A lower bound from overlapping impurity models for quinoxaline in the Hubbard model

The molecule is C₈H₆N₂, with the SMILES c1ccc2nccnc2c1. Its 10 heavy atoms, numbered in that order, have one π orbital each, and the 11 bonds are 1–2–…–10, 1–10 and 4–9. The Hamiltonian is H = −t Σ hᵢⱼ + Σ εᵢnᵢ + U Σ nᵢ↑nᵢ↓, where hᵢⱼ = Σσ (c†ᵢσ cⱼσ + h.c.) hops along a bond. Here t = 1 and U = 1, so energies are in units of t. The site energy εᵢ is −0.5 on nitrogens 5 and 8, and 0 elsewhere.

We bound E₀, the lowest energy of this finite lattice model with 10 π electrons, by writing H as small impurity models plus free electrons.

Bounds are rounded outwards (lower ones down, upper ones up). Gaps and their percentages come from the printed numbers.

The Hückel levels are −2.414, −1.686, −1.515, −1, −0.764, 0.414, 1, 1.186, 1.550 and 2.229, so 10 free electrons close a shell below a gap of 1.178. The best determinant found gives −12.2450 and a Lanczos vector of spin 0 over 63,504 determinants gives E₀ ≤ −12.4073. The difference, 0.1623, serves as the correlation energy.

Let P be the spin-summed density matrix of free electrons at a temperature τ. For τ = 0.3, the best of seven tried for single atoms, the chemical potential is −0.13 and the occupations, each rounded from its full value, are over 1.99, 1.99, 1.98, 1.89, 1.78, 0.28, 0.04, 0.02, 0.01 and under 0.01. In P, atom i is tied to just one other orbital, its bath fᵢ ∝ Σ Pᵢⱼcⱼ over j ≠ i. Since n↑n↓ = 0.5(n − 1)² + 0.5(n − 1), we take from H, for each atom, the two-orbital piece 0.5(nᵢ − 1)² − vΣσ(c†ᵢσfᵢσ + h.c.) + a(nᵢ − 1) + b(Σσ f†ᵢσfᵢσ − 1), with fᵢ normalized. What remains has no interaction, and the lowest energies of all the parts add up to a lower bound, although the fᵢ overlap. A piece's lowest energy is taken over all electron numbers. Below, fᵢ is row i of 100P, rounded and without its smallest entries, for the first of the equivalent atoms; v, a and b are tuned; and the slack is the piece's mean in the symmetry-averaged trial state less its bound.

atoms | fᵢ ∝ | v | a | b | energy ≥ | slack
1, 2 | 67c₁₀ + 61c₂ − 21c₄ − 12c₈ + 11c₆ | 0.44 | 0.39 | 0.35 | −0.6654 | 0.015
3, 10 | 67c₂ + 55c₄ − 27c₁₀ − 12c₆ | 0.36 | 0.34 | 0.31 | −0.5125 | 0.023
4, 9 | 55c₃ + 54c₅ + 50c₉ − 21c₁ − 21c₇ − 4c₆ | 0.62 | 0.33 | 0.27 | −1.0160 | 0.013
5, 8 | 66c₆ + 54c₄ − 26c₈ − 12c₂ | 0.33 | 0.01 | 0.2 | −0.4681 | 0.024
6, 7 | 66c₅ + 60c₇ − 21c₉ − 12c₃ + 11c₁ − 4c₄ | 0.47 | 0.34 | 0.25 | −0.7252 | 0.014

The 10 pieces add up to at least −6.7744. H's one-body matrix less theirs has eigenvalues e = −1.985, −1.434, −1.115, −0.597, −0.591, −0.589, −0.585, −0.281, 0.022 and 0.575, and the remainder is Σ e(n − 1) over those orbitals, plus Σεᵢ + (U/2)(10 − 10) = −1. With 10 electrons Σ e(n − 1) is at least −4.864, so E₀ ≥ −1 − 4.864 − 6.7744 = −12.6384. The 10 pieces' slacks add up to 0.178, which is 77% of the 0.2311 between this and the upper bound. The pieces take so much hopping that the gap at the Fermi level shrinks from 1.178 to almost nothing in the remainder.

With P unrounded, τ sets how far the baths reach. A piece can also be a bond with its baths (orthogonalized to it and each other), any one-body terms and tuned shares of U. Each bound is found and verified in about 0.2 s for atoms and 1.4 s for bonds, and gaps are shares of the correlation energy.

τ | neighbours' share of Σ Pᵢⱼ², i ≠ j | E₀ ≥ from 10 atoms | gap | E₀ ≥ from 11 bonds | gap
0.1 | 86% | −12.6517 | 151% | −12.4894 | 51%
0.2 | 88% | −12.6366 | 141% | −12.4850 | 48%
0.3 | 91% | −12.6354 | 141% | −12.4872 | 49%
0.5 | 95% | −12.7125 | 188% | −12.5025 | 59%
0.7 | 97% | −12.8413 | 267% | −12.5218 | 71%
1 | 99% | −12.9717 | 348% | −12.5410 | 82%
2 | 99.9% | −13.1129 | 435% | −12.5676 | 99%

At τ = 0.2, the 14 connected triples with their baths (up to six orbitals, 34 s) give E₀ ≥ −12.4246, a gap of 11%. Without baths, the bounds and gaps are −14.6833 (1402%) for atoms, −14.0485 (1011%) for bonds, −13.2387 (512%) for triples and −12.6509 (150%) for connected sets of four. At best, −12.4246 ≤ E₀ ≤ −12.4073. At other U, the best of those temperatures give:

U | best determinant | E₀ ≤ | τ | E₀ ≥ from atoms | gap | τ | E₀ ≥ from bonds | gap
0.5 | −13.5012 | −13.5416 | 0.2 | −13.6050 | 157% | 0.1 | −13.5620 | 50%
2 | −9.735 | −10.392 | 0.5 | −11.065 | 102% | 0.7 | −10.616 | 34%
4 | −6.137 | −7.403 | 1 | −8.777 | 109% | 1 | −7.818 | 33%
8 | −3.700 | −4.580 | 2 | −6.007 | 162% | 2 | −4.975 | 45%